Size consistency of a 2-RDM bound: one C–O π bond and one lone pair of formyl chloride with the three bonds at C each 16° out of plane, far from one C–C σ bond and one C–H σ bond of oxirane with its C1–C2 bond stretched to 1.70 Å

A. Formyl chloride (CHClO, SMILES O=CCl), with the three bonds at C each 16° out of plane. Bond lengths in Å: O–C 1.18. We keep 4 electrons in 3 localized RHF/cc-pVDZ orbitals, and freeze the other 28. Filled in the mean field: 1 = π(O–C), 2 = p(Cl). Empty: 3 = π*(O–C).

B. Oxirane (C₂H₄O, SMILES C1CO1, with its heavy atoms numbered from the left), with its C1–C2 bond stretched from 1.46 to 1.70 Å. Bond lengths in Å: C2–H7 1.08. We keep 4 electrons in 4 atom-centred combinations of RHF/6-31G* orbitals, and freeze the other 20. They are 4 = sp(C2→H7), 5 = s(H7), 6 = sp(C1→C2), 7 = sp(C2→C1).

H = Σ h_pq E_pq + ½ Σ (pq|rs)(E_pq E_rs − δ_qr E_ps), where E_pq = a_p†a_q + b_p†b_q, and a and b annihilate up and down electrons. Our bounds are for this finite model, defined by these rounded integrals, with h_pq = h_qp, (pq|rs) = (qp|rs) = (rs|pq) and all others zero. All energies are in millihartree.
h11 = −1636, h22 = −1473, h33 = −1250, h44 = −1905, h55 = −1493, h66 = −1356, h77 = −1782, h12 = −45, h13 = −24, h23 = 29, h45 = −447, h46 = −29, h47 = −116, h56 = −22, h57 = −30, h67 = −234
(11|11) = 583, (11|22) = 237, (11|33) = 536, (22|22) = 514, (22|33) = 267, (33|33) = 559, (44|44) = 827, (44|55) = 507, (44|66) = 309, (44|77) = 623, (55|55) = 813, (55|66) = 230, (55|77) = 377, (66|66) = 685, (66|77) = 383, (77|77) = 685
(12|12) = 5, (13|13) = 162, (23|23) = 19, (45|45) = 15, (46|46) = 2, (47|47) = 67, (57|57) = 6, (67|67) = 11
(11|12) = −13, (11|13) = 83, (11|23) = −50, (22|12) = 5, (22|13) = −30, (22|23) = 46, (33|12) = 1, (33|13) = 1, (33|23) = −49, (44|45) = 9, (44|46) = 10, (44|47) = 12, (44|56) = −1, (44|57) = 2, (44|67) = −14, (55|45) = 25, (55|46) = 7, (55|47) = 10, (55|56) = −2, (55|57) = −16, (55|67) = −3, (66|45) = −5, (66|46) = −11, (66|47) = 24, (66|56) = −2, (66|57) = 11, (66|67) = 6, (77|45) = −12, (77|46) = 5, (77|47) = 34, (77|56) = −1, (77|57) = 12, (77|67) = 6
(12|13) = −25, (12|23) = −1, (13|23) = −4, (45|47) = 2, (45|57) = −2, (45|67) = 1, (46|47) = −6, (47|56) = 1, (47|57) = 1, (47|67) = 7, (56|67) = 1, (57|67) = 1

A and B are so far apart that they don't interact, but we treat them as one system, with one electron removed, so N = 7. Does the error of a lower bound add over the two, and how cheaply can we bound the energy E of the lowest doublet to within 0.5, using no density matrix that covers a whole molecule? The variational 2-RDM (two-electron reduced density matrix) lower bound, or bootstrap, is a semidefinite program. Its unknowns are the one- and two-body moments (expectation values), and it minimizes ⟨H⟩ under conditions that the true state meets. The moments that it finds, the minimizer, need not be those of any state. They can be taken real, and averaged over spin rotations, the changes of orbitals' signs that leave H unchanged and a common phase of A's orbitals. For an open shell, averaging over rotations makes the program smaller but the bound weaker. We start with the sum rules ⟨N⟩ = 7, ⟨E_pq N⟩ = 7⟨E_pq⟩ and ⟨S²⟩ = ¾, and with ⟨O†O⟩ ≥ 0 for every O that removes two electrons (the P condition), adds two (Q) or moves one (G). At each step we try further conditions, going on to larger ones, up to a limit, if none gains much. We shortlist them by their results, and from that list keep the cheapest that meets the target, or else the cheapest that gains at least nine tenths as much as the best.

For orbital 1, say, α1 = a1†a1, β1 = b1†b1, α1′ = 1 − α1, n1 = E11, m1 = 2 − n1, q1 = n1 − 1, S1 is its spin, and z1, s1 and d1 project on zero, single and double occupation. A configuration lists the number of electrons in each orbital. The upper bound comes from a trial state, here the lowest doublet eigenvector, at −8992.96. Its main configurations, with their weights rounded down, are 2101111 29.9%, 2102011 13.8%, 2101102 8.1%, 2100211 7.9%, 2101120 7.9%, 1201111 5.3%. Numbers are computed in floating point unless they are called proved. Proved bounds are rounded outwards. Unproved energies and gains can be off by 1 in their last digit, as we round them so that they add up. Working uses the printed numbers, an expectation value given without working uses the unrounded moments, and a 0 may be a small number rounded.

The best way to share the electrons is A with 3 electrons and spin ½, at −3757.407, and B with 4 electrons and spin 0, at −5235.555. On each alone, P, Q and G leave gaps of 1.08 and 1.20, which add up to 2.28. H has no terms that link A and B, so equally good minimizers can differ in the moments that do, and a difference or violation there may cost no energy.

Step 1. P, Q and G give −9020.54, which leaves a gap of 27.58. We show a few of the moments, rounded, in units of 10⁻³. We mostly pick ones that differ a lot from the trial state's, or that a test below depends on.
moment | meaning | trial state | minimizer
q2 | excess electrons in p(Cl) of A | 149 | 453
q6 | excess electrons in sp(C1→C2) of B | 1 | −133
q7 | excess electrons in sp(C2→C1) of B | −1 | −129
s2 | p(Cl) of A singly occupied | 844 | 529
m1n3 | holes in π(O–C) of A times electrons in π*(O–C) of A | 160 | 200
q2n3 | excess electrons in p(Cl) of A times electrons in π*(O–C) of A | 6 | −31
E74 | an electron from sp(C2→H7) of B to sp(C2→C1) of B | 15 | 73
Against the trial state, the minimizer changes the terms of H that move no electrons by −123.3. Among the others, it saves most on moving an electron from sp(C2→H7) of B to sp(C2→C1) of B (−9.3), then a pair from π(O–C) of A to π*(O–C) of A (−8.5), then an electron from p(Cl) of A to π*(O–C) of A (−3.1).

From the trial state to the minimizer, A's mean number of electrons goes 3.0000 → 3.3200, its variance 0.0000 → 0.0695 and its squared spin 0.7500 → 0.4538. A's energy changes by −165.15, and B's by +137.57.

At each step we separately build a bound on each molecule's own energy, and may reserve a numbered test for one of them, even if other kinds of test promise more. To find the other numbered tests, we scan thousands of simple inequalities at the minimizer, and pick a few that it breaks, favouring short ones with a large estimated gain. For contrast, we sometimes add one that it meets.

(1) X = q2 + n3 − m1, the electrons in molecule A less 3, takes integer values, so X² ≥ X.
⟨X⟩ = ⟨q2 + n3 − m1⟩ = 453 + 109 − 242 = 320
⟨X²⟩ = ⟨1 + m1 + n3 + 2 z1 − s2 + 2 d3 − 2 m1q2 − 2 m1n3 + 2 q2n3⟩ = 1000 + 242 + 109 + 2(48) − 529 + 2(49) − 2(191) − 2(200) + 2(−31) = 172
⟨½X(X − 1)⟩ = ½(172) − ½(320) = −74, which is impossible. The trial state gives 0.

(2) An odd number of electrons in π(O–C) of A and π*(O–C) of A leaves a net spin. With Y = m1 − 2 q2 − n3 + 1 and T = S1 + S3, Y + 2Tz is odd, so its square is at least 1, and averaging over rotations gives 3Y² + 4T² ≥ 3.
⟨Y²⟩ = ⟨5 + 3 m1 − 4 q2 − n3 + 2 z1 − 4 s2 + 2 d3 − 4 m1q2 − 2 m1n3 + 4 q2n3⟩ = 5000 + 3(242) − 4(453) − 109 + 2(48) − 4(529) + 2(49) − 4(191) − 2(200) + 4(−31) = 595
⟨T²⟩ = ⟨¾ s1 + ¾ s3 + 2 S1·S3⟩ = ¾(146) + ¾(11) + 2(−1) ≈ 116
⟨3Y² + 4T² − 3⟩ = 3(595) + 4(116) − 3000 = −751, which is impossible. The trial state gives 90.

(3) Let F be the part of H on molecule B.
Diagonalizing it for each number of electrons and spin that can occur there, and rounding down to eighths, shows that F is at least: (0, 0) 0, (1, ½) −2232.25, (2, 0) −3782.625, (2, 1) −3645.625, (3, ½) −4737, (3, 3/2) −4208.375, (4, 0) −5235.625, (4, 1) −4911.5, (4, 2) −4208, (5, ½) −4898.375, (5, 3/2) −4270.875, (6, 0) −4067.875, (6, 1) −3884, (7, ½) −2627.5, (8, 0) −548.
With X = n4 + n5 + n6 + n7 − 4, it follows that F ≥ L = −5236 − 499 X. This is a subsystem constraint.
As plain numbers, the minimizer has ⟨F⟩ = −5097.98 and ⟨X⟩ = −0.32, so ⟨F − L⟩ = −5097.98 + 5236 + 499(−0.32) = −21.66, which is impossible. The trial state gives 0.44.

Erdahl's T1 condition is ⟨O†O + OO†⟩ ≥ 0 for any sum O of products of three annihilators. The three-body terms cancel. Braces limit O to some orbitals. Three sets in braces give the orbitals for each of O's three factors. We can ask that a few orbitals have a positive reduced density matrix, with only the electron numbers and spins that the other orbitals can complete. Its higher moments are new unknowns, shared with any other condition on those orbitals.
A condition's cost is its number of Lagrange multipliers: one for an equation or inequality, and r(r + 1)/2 for each spin block with r rows, which makes 3724 for P, Q and G. Its least eigenvalue is that of its matrix at the current minimizer, in the moments' units, with a row for each distinct product of operators. Its gain is the rise in the bound when we add it and solve again. A density matrix has a row for each allowed state. Higher moments are chosen to make the least eigenvalue as large as possible, even where kept conditions share them.
We usually include T1 or T2 on one whole molecule, drawn at random. To search for good orbitals for another condition, we estimate the gains of many choices, solve with up to three of the most promising, and list the best. Other candidates may just take the orbitals of a numbered test. In all we solve with 14 conditions, and list 10.
condition | cost | least eigenvalue | gain
(2) alone | 1 | – | 9.03
(3) alone | 1 | – | 19.82
(1) alone | 1 | – | 23.05
T1 on {1,2}{1,2}{1,3} | 22 | −28 | 17.92
(1) for every choice of orbitals | 35 | – | 23.07
density matrix of {3,6,7} | 105 | −1.6 | 2.75
(2) for every choice of orbitals | 105 | – | 9.18
T1 on {4,5,6,7} | 220 | −18 | 17.18
T1 on {1,2,3,7} | 220 | −28 | 22.34
density matrices of {2,3,6}, {2,3,7} and {3,6,7} | 315 | −1.6 | 3.53
We keep (1) alone, and the gap falls to 4.53.

Step 2. The unit is now 10⁻⁴.
moment | meaning | trial state | minimizer
s2 | p(Cl) of A singly occupied | 8438 | 7960
m1n3 | holes in π(O–C) of A times electrons in π*(O–C) of A | 1602 | 1772
S1·S2 | spin correlation of π(O–C) of A and p(Cl) of A | 26 | −285
E32 | an electron from p(Cl) of A to π*(O–C) of A | −186 | −415
E31² | a pair from π(O–C) of A to π*(O–C) of A | −3193 | −3358

A's mean number of electrons goes 3.0000 → 3.0208, its variance 0.0000 → 0.0204 and its squared spin 0.7500 → 0.6527. A's energy changes by −12.93, and B's by +8.40.

(4) An odd number of electrons in molecule A leaves a net spin. With Y = m1 − q2 − n3 and T = S1 + S2 + S3, Y + 2Tz is odd, so 3Y² + 4T² ≥ 3.
⟨Y²⟩ = ⟨1 + m1 + n3 + 2 z1 − s2 + 2 d3 − 2 m1q2 − 2 m1n3 + 2 q2n3⟩ = 10000 + 2648 + 933 + 2(411) − 7960 + 2(377) − 2(1667) − 2(1772) + 2(−56) = 207
⟨T²⟩ = ⟨¾ s1 + ¾ s2 + ¾ s3 + 2 S1·S2 + 2 S1·S3 + 2 S2·S3⟩ = ¾(1826) + ¾(7960) + ¾(179) + 2(−285) + 2(−58) + 2(−130) ≈ 6528
⟨3Y² + 4T² − 3⟩ = 3(207) + 4(6528) − 30000 = −3267, which is impossible. The trial state gives 0.

(5) While π*(O–C) of A holds one electron, the other orbitals have spin 0 or 1, to make ½ in all. Then S3·S = ½(S² + S3² − (S − S3)²) is ¾ or −¼. So S3·S ≥ −¼ s3.
⟨S3·S⟩ = ⟨¾ s3 + S1·S3 + S2·S3 + S3·S4 + S3·S5 + S3·S6 + S3·S7⟩ = ¾(179) + (−58) + (−130) + (−4) + (−4) + 43 + 34 = 15.25
⟨¼ s3 + S3·S⟩ = ¼(179) + 15.25 = 60, so it holds. The trial state gives 144.

(6) This tests the amplitude for moving an electron from π(O–C) of A to p(Cl) of A with the T1 operators u = a1b1a3, v = a1b2a3 and w = b1a2a3, writing (u,v) for ⟨u†v + vu†⟩.
(u,u) = ⟨α1β1α3 + α1′β1′α3′⟩ = ⟨½ n3 + z1 − ½ m1n3⟩ = ½(933) + 411 − ½(1772) = −8.5, which is already impossible
(v,v) = ⟨α1β2α3 + α1′β2′α3′⟩ = ⟨¼ m1 + ¼ n3 − ¼ m1q2 − ¼ m1n3 + ¼ q2n3 − ⅓ S1·S2 + ⅓ S1·S3 − ⅓ S2·S3⟩ = ¼(2648) + ¼(933) − ¼(1667) − ¼(1772) + ¼(−56) − ⅓(−285) + ⅓(−58) − ⅓(−130) = 140.5
(w,w) = ⟨β1α2α3 + β1′α2′α3′⟩ = ⟨¼ m1 + ¼ n3 − ¼ m1q2 − ¼ m1n3 + ¼ q2n3 − ⅓ S1·S2 − ⅓ S1·S3 + ⅓ S2·S3⟩ = ¼(2648) + ¼(933) − ¼(1667) − ¼(1772) + ¼(−56) − ⅓(−285) − ⅓(−58) + ⅓(−130) = 92.5
(u,v) = ⟨−b2†b1α1′ + b2†b1α3⟩ = ⟨−½ E21m1 + ⅓ E21n3 + ⅙ E31E23⟩ = −½(−31) + ⅓(−65) + ⅙(−207) ≈ −41
(u,w) = ⟨a2†a1β1′ − a2†a1α3⟩ = ⟨½ E21m1 − ⅙ E21n3 + ⅙ E31E23⟩ = ½(−31) − ⅙(−65) + ⅙(−207) ≈ −39
(v,w) = ⟨−a1†b2†b1a2⟩ = ⟨⅔ S1·S2⟩ = ⅔(−285) = −190
For O = u + v + w, (O,O) = −8.5 + 140.5 + 92.5 + 2(−41) + 2(−39) + 2(−190) = −315.5, which is impossible. The trial state gives 4.5.

T2 is like T1, but for products of a creator followed by two annihilators.
We solve with 15 conditions, and list 10.
condition | cost | least eigenvalue | gain
(4) alone | 1 | – | 1.14
(6) with any coefficients | 6 | −107 | 1.83
(4) for every choice of orbitals | 35 | – | 1.17
(1) for every choice of orbitals | 35 | – | 0.02
T1 on {1,2,3} | 37 | −136 | 3.07
(6) for every choice of orbitals | 210 | – | 1.51
T1 on {1,2,3,4} | 220 | −136 | 3.07
density matrices of {1,2,4}, {1,2,5} and {1,2,7} | 315 | −6.3 | 0.33
T1 on {2,3}{1,3,6}{1,3,7} | 345 | −145 | 2.89
T2 on {1,2,3} | 423 | −203 | 2.91
The last addition has cut the gain of (1) for every choice of orbitals from 23.07 to 0.02. We keep T1 on {1,2,3}, and the gap falls to 1.46.

Step 3.
moment | meaning | trial state | minimizer
S4·S7 | spin correlation of sp(C2→H7) of B and sp(C2→C1) of B | 129 | 183
S5·S6 | spin correlation of s(H7) of B and sp(C1→C2) of B | 126 | 181
E74 | an electron from sp(C2→H7) of B to sp(C2→C1) of B | 146 | 150
E74² | a pair from sp(C2→H7) of B to sp(C2→C1) of B | −70 | −100
E74E57 | electrons from sp(C2→H7) of B to sp(C2→C1) of B and from sp(C2→C1) of B to s(H7) of B | −4863 | −4795

A's mean number of electrons goes 3.0000 → 3.0074, its variance 0.0000 → 0.0074 and its squared spin 0.7500 → 0.7444. A's energy changes by −3.48, and B's by +2.02.

(7) This tests the amplitude for moving two electrons from sp(C2→H7) of B and sp(C1→C2) of B to s(H7) of B and sp(C2→C1) of B with the T2 operators u = E56a6, v = E47a6, w = E56a7 and x = E57a6.
(u,u) = ⟨½ − ½ s6 − ½ q5q6⟩ = 1869
(v,v) = ⟨½ − ½ q4q6 − ½ q4q7 + ½ q6q7 − 2 S4·S7⟩ = 2910
(w,w) = ⟨½ − ½ q5q6 − ½ q5q7 + ½ q6q7 − 2 S5·S6⟩ = 2896
(x,x) = ⟨½ − ½ q5q6 − ½ q5q7 + ½ q6q7 − 2 S5·S7⟩ = 3636
(u,v) = ⟨½ E74E56⟩ = −2309
(u,w) = ⟨−½ E76m6 − ½ E76q5 − ½ E56E75⟩ = 273
(u,x) = ⟨½ E76 − ½ E76m6 + ½ E56E75⟩ = 282
(v,w) = ⟨−½ E54 − ½ E64E56 − ½ E74E57⟩ = −37
(v,x) = ⟨½ E54 − ½ E54q6 + E74E57⟩ = 105
(w,x) = ⟨−¼ + ¼ q5q6 + ¼ q5q7 − ¼ q6q7 + S5·S6 + S5·S7 − S6·S7⟩ = 3210
For O = 5u + 4v + 3w − 3x, (O,O) = 25(1869) + 16(2910) + 9(2896) + 9(3636) + 40(−2309) + 30(273) − 30(282) + 24(−37) − 24(105) − 18(3210) = −1745, which is impossible. The trial state gives 1173.

(8) The spin of s(H7) of B can couple to sp(C2→H7) of B only while that holds one electron, and S4·S5 is −¾ in a singlet and ¼ in a triplet. So S4·S5 ≥ −¾ s4.
⟨¾ s4 + S4·S5⟩ = ¾(5798) + (−4346) = 2.5, so it holds. The trial state gives 7.1.

A triangle inequality says that the probabilities of an occupation pattern on three spin orbitals and of its opposite have a nonnegative sum.
We solve with 16 conditions, and list 10.
condition | cost | least eigenvalue | gain
(7) with any coefficients | 10 | −31 | 0.10
density matrix of {4,5} | 15 | −0.09 | 0.01
T2 on {4,5}†{6}{6,7} | 24 | −22 | 0.14
density matrices of {4,6,7} and {5,6,7} | 210 | −1.4 | 0.58
T1 on {1,2,3,4} | 220 | 0 | 0.00
T1 on {4,5,6,7} | 220 | −23 | 1.10
T2 on {1,2,3} | 423 | −2.8 | 0.03
T2 on {4,6,7} | 423 | −11 | 0.25
T2 on {4,5,6,7}†{4,7}{5,6} | 664 | −23 | 0.94
all triangle inequalities | 728 | −4.3 | 0.02
We keep T1 on {4,5,6,7}, and the gap falls to 0.36.

In place of our additions, the density matrices of {1,2,3} and {4,5,6,7} would treat each molecule exactly, cost 1048 and leave 0.00. Since H conserves A's number of electrons, we could also fix it with further sum rules, and take the least of the bounds for all possible numbers. For those nearest the trial state's, P, Q and G alone then give −7813.48 for 2, −8995.92 for 3 and −8952.97 for 4.

T2′ extends T2 by letting each of its two squares add its own single annihilators, on any of the same orbitals, to O.
Our three additions cost 258, and meet the target. Leaving out each addition in turn would lose 0.48, 2.95 and 1.10. For comparison, P, Q and G would leave 0.84 with all of T1 at a cost of 6958, or 16.76 with all of T2′ at a cost of 74781.

For the member of the multiplet with Sz = S, which S₊ annihilates, instead of the average over rotations, P, Q and G alone would cost 10675 and leave an energy gap of 13.51.

For the conditions that we kept, the Lagrange multipliers write H as a constant plus terms with nonnegative expectation values (a sum-of-squares certificate, too long to print). Rounding them and the trial state, checking in exact arithmetic and rounding the result outwards proves −8993.33 ≤ E ≤ −8992.96.
Evaluating the certificate in the trial state shows where the remaining gap is, rounded so as to add up: 0.11 in P, 0.20 in G and 0.05 in T1 on {4,5,6,7}. The other conditions have under 0.01 each.